Ground-state bootstrap of a Fermi–Pasta–Ulam–Tsingou chain with fixed ends

On the whole of ℝ³, with ħ = 1, H = ½(p_x² + p_y² + p_z²) + V and
  V = 0.5[x² + (y − x)² + (z − y)² + z²] + 0.25[x⁴ + (y − x)⁴ + (z − y)⁴ + z⁴] − 0.5x².
Bound the ground energy E₀ on both sides.

Bounds, including derived ones, are rounded outwards (lower ones down, upper ones up). Widths, growth factors and percentages come from the printed numbers, and keep two significant digits.

Expanded, V = 0.5x⁴ − x³y + 1.5x²y² − xy³ + 0.5y⁴ − y³z + 1.5y²z² − yz³ + 0.5z⁴ + 0.5x² − xy + y² − yz + z². The ground state is invariant under (x, y, z) → (−x, −y, −z). The partial derivatives of V are
  V_x = 2x³ − 3x²y + 3xy² − y³ + x − y
  V_y = −x³ + 3x²y − 3xy² + 2y³ − 3y²z + 3yz² − z³ − x + 2y − z
  V_z = −y³ + 3y²z − 3yz² + 2z³ − y + 2z
Stationarity, ⟨[H, O]⟩ = 0, gives
  O = xp_x: ⟨p_x²⟩ = 2⟨x⁴⟩ − 3⟨x³y⟩ + 3⟨x²y²⟩ − ⟨xy³⟩ + ⟨x²⟩ − ⟨xy⟩
  O = yp_y: ⟨p_y²⟩ = −⟨x³y⟩ + 3⟨x²y²⟩ − 3⟨xy³⟩ + 2⟨y⁴⟩ − 3⟨y³z⟩ + 3⟨y²z²⟩ − ⟨yz³⟩ − ⟨xy⟩ + 2⟨y²⟩ − ⟨yz⟩
  O = zp_z: ⟨p_z²⟩ = −⟨y³z⟩ + 3⟨y²z²⟩ − 3⟨yz³⟩ + 2⟨z⁴⟩ − ⟨yz⟩ + 2⟨z²⟩
  O = xp_y − yp_x: −⟨x⁴⟩ + ⟨x³y⟩ − ⟨xy³⟩ − 3⟨xy²z⟩ + 3⟨xyz²⟩ − ⟨xz³⟩ + ⟨y⁴⟩ − ⟨x²⟩ + ⟨xy⟩ − ⟨xz⟩ + ⟨y²⟩ = 0
  O = xp_z − zp_x: −2⟨x³z⟩ + 3⟨x²yz⟩ − ⟨xy³⟩ − 3⟨xyz²⟩ + 2⟨xz³⟩ + ⟨y³z⟩ − ⟨xy⟩ + ⟨xz⟩ + ⟨yz⟩ = 0
So E₀ = ⟨ε⟩, with ε = 1.5x⁴ − 3x³y + 4.5x²y² − 3xy³ + 1.5y⁴ − 3y³z + 4.5y²z² − 3yz³ + 1.5z⁴ + x² − 2xy + 2y² − 2yz + 2z².

Every state has ⟨O†O⟩ ≥ 0, and the ground state also has ⟨O†[H, O]⟩ ≥ 0, as O cannot lower its energy. For O = ∂_x + W, with a polynomial W, these are ⟨P⟩ ≥ 0 and ⟨N⟩ ≥ 0, where
  P = xV_x + W² − W_x, N = ½V_xx − 2WV_x + 0.5|∇W|², and likewise in the other variables.

From below:
  O = ∂_x + 1.3x − 0.5y − 0.1z: P₁ = 2x⁴ − 3x³y + 3x²y² − xy³ + 2.69x² − 2.3xy − 0.26xz + 0.25y² + 0.1yz + 0.01z² − 1.3
  O = ∂_y − 0.5x + 1.6y − 0.5z: P₂ = −x³y + 3x²y² − 3xy³ + 2y⁴ − 3y³z + 3y²z² − yz³ + 0.25x² − 2.6xy + 0.5xz + 4.56y² − 2.6yz + 0.25z² − 1.6
  O = ∂_z − 0.1x − 0.5y + 1.6z: P₃ = −y³z + 3y²z² − 3yz³ + 2z⁴ + 0.01x² + 0.1xy − 0.32xz + 0.25y² − 2.6yz + 4.56z² − 1.6
  ε − 0.5P₁ − 0.5P₂ − 0.5P₃ = 0.5x⁴ − x³y + 1.5x²y² − xy³ + 0.5y⁴ − y³z + 1.5y²z² − yz³ + 0.5z⁴ − 0.475x² + 0.4xy + 0.04xz − 0.53y² + 0.55yz − 0.41z² + 2.25
This equals 1.94 + vᵀGv, where the positive pivots of G's Gaussian elimination show that it is a sum of squares:
  v = (z², yz, y², xz, xy, x², 1), G = [0.5, −0.5, 0.19, 0, 0.11, −0.09, −0.205; −0.5, 1.12, −0.5, −0.11, −0.01, 0.03, 0.275; 0.19, −0.5, 0.5, 0.01, −0.5, 0.24, −0.265; 0, −0.11, 0.01, 0.18, −0.03, 0, 0.02; 0.11, −0.01, −0.5, −0.03, 1.02, −0.5, 0.2; −0.09, 0.03, 0.24, 0, −0.5, 0.5, −0.2375; −0.205, 0.275, −0.265, 0.02, 0.2, −0.2375, 0.31], pivots ≈ 0.50, 0.62, 0.27, 0.15, 0.036, 0.25, 0.013
Hence E₀ ≥ 1.94.

From above:
  O = ∂_x + 2.3x − 0.1y − 0.1z: N₄ = −9.2x⁴ + 14.2x³y + 0.4x³z − 14.4x²y² − 0.6x²yz + 5.2xy³ + 0.6xy²z − 0.2y⁴ − 0.2y³z − 1.6x² + 1.8xy + 0.2xz + 1.3y² − 0.2yz + 3.155
  O = ∂_y − 0.1x + 2.4y − 0.1z: N₅ = −0.2x⁴ + 5.4x³y − 0.2x³z − 15x²y² + 0.6x²yz + 14.8xy³ − 1.2xy²z + 0.6xyz² − 0.2xz³ − 9.6y⁴ + 14.8y³z − 15y²z² + 5.4yz³ − 0.2z⁴ + 1.3x² + 2.2xy − 0.4xz − 6.6y² + 2.2yz + 1.3z² + 3.89
  O = ∂_z − 0.1x − 0.1y + 2.3z: N₆ = −0.2xy³ + 0.6xy²z − 0.6xyz² + 0.4xz³ − 0.2y⁴ + 5.2y³z − 14.4y²z² + 14.2yz³ − 9.2z⁴ − 0.2xy + 0.4xz + 1.3y² + 2yz − 6.2z² + 3.655
  −ε − 0.23N₄ − 0.24N₅ − 0.25N₆ = 0.664x⁴ − 1.562x³y − 0.044x³z + 2.412x²y² − 0.006x²yz − 1.698xy³ + 0.006xyz² − 0.052xz³ + 0.9y⁴ − 1.806y³z + 2.7y²z² − 1.846yz³ + 0.848z⁴ − 0.944x² + 1.108xy − 0.05xz − 1.04y² + 1.018yz − 0.762z² − 2.573
This equals −3.17 + vᵀGv:
  v = (z², yz, y², xz, xy, x², 1), G = [0.848, −0.923, 0.37, −0.026, 0.07, −0.05, −0.381; −0.923, 1.96, −0.903, −0.067, −0.03, −0.01, 0.509; 0.37, −0.903, 0.9, 0.03, −0.849, 0.42, −0.52; −0.026, −0.067, 0.03, 0.1, 0.007, −0.022, −0.025; 0.07, −0.03, −0.849, 0.007, 1.572, −0.781, 0.554; −0.05, −0.01, 0.42, −0.022, −0.781, 0.664, −0.472; −0.381, 0.509, −0.52, −0.025, 0.554, −0.472, 0.597], pivots ≈ 0.85, 0.96, 0.48, 0.090, 0.029, 0.24, 0.026
Hence E₀ ≤ 3.17.

Give weight 1 to x, y and z and weight 2 to each momentum. Both conditions, for all O up to a total weight, and stationarity, for products of two such O, form a semidefinite program in the moments. Its least and greatest ⟨H⟩ bound E₀, and its duals are checked exactly. The width between the bounds is relative to the zero-point energy, E₀ − min V ≈ 2.36.

constraints | free moments | lower | upper | width | seconds
⟨V⟩ with position moments only | 21 | −0.0001 | none | — | 0.03
weight 2, without ⟨O†[H, O]⟩ ≥ 0 | 18 | 2.03 | none | — | 0.04
weight 2 (13 operators) | 18 | 2.03 | 2.89 | 0.36 | 0.06
weight 3 (32 operators) | 52 | 2.3540 | 2.376 | 0.0093 | 0.3
weight 4 (71 operators) | 109 | 2.3554205 | 2.35557 | 6.3×10⁻⁵ | 3
weight 5 (140 operators) | 225 | 2.35542652 | 2.35542670 | 7.6×10⁻⁸ | 32

Trial states give E₀ ≤ 2.58 (Hartree product) and E₀ ≤ 2.35542655 (24 oscillator states a variable). The bootstrap's upper bound passes the first at weight 3.

With constraints left out at weight 4, each bound's distance from the opposite end of the best interval, [2.35542652, 2.35542655], grows by the factor in brackets:

restriction | lower | upper
no product of two momenta | 2.355350 (×13) | 2.35562 (×1.3)
no O above weight 2 mixes variables | 2.262 (×15000) | 2.51 (×1100)
no O above weight 2 mixes three variables | 2.355416 (×1.7) | 2.35562 (×1.3)
no O of weight 4 acts on x | 2.35474 (×110) | 2.3627 (×51)
no O of weight 4 acts on z | 2.35506 (×61) | 2.3616 (×43)

The same constraints bound other means. The further columns are uncertified.

mean of | certified at weight 4 | a loose optimum at weight 2, without ⟨O†[H, O]⟩ ≥ 0 | Hartree product state
x² | [0.35663, 0.35690] | 0.47 | 0.28
y² | [0.34228, 0.34247] | 0.42 | 0.23
z² | [0.29878, 0.29889] | 0.36 | 0.25
xy | [0.13677, 0.13697] | 0.19 | 0 within 10⁻⁴
yz | [0.11198, 0.11210] | 0.14 | 0 within 10⁻⁴
xz | [0.06104, 0.06117] | 0.086 | 0 within 10⁻⁴
x⁴ | [0.35647, 0.35678] | 0.22 | 0.22
p_x² | [0.83940, 0.83957] | 0.65 | 0.90

The covariance of x and y is in [0.13677, 0.13697], so they are correlated. The variance of x is at least 0.356, so the dipole sum rule makes its polarizability at least 4 × 0.356² ≥ 0.506. A Gaussian with variances 0.27, 0.23 and 0.25 gives E₀ ≤ 2.584, above the best upper bound by 9.7% of the zero-point energy.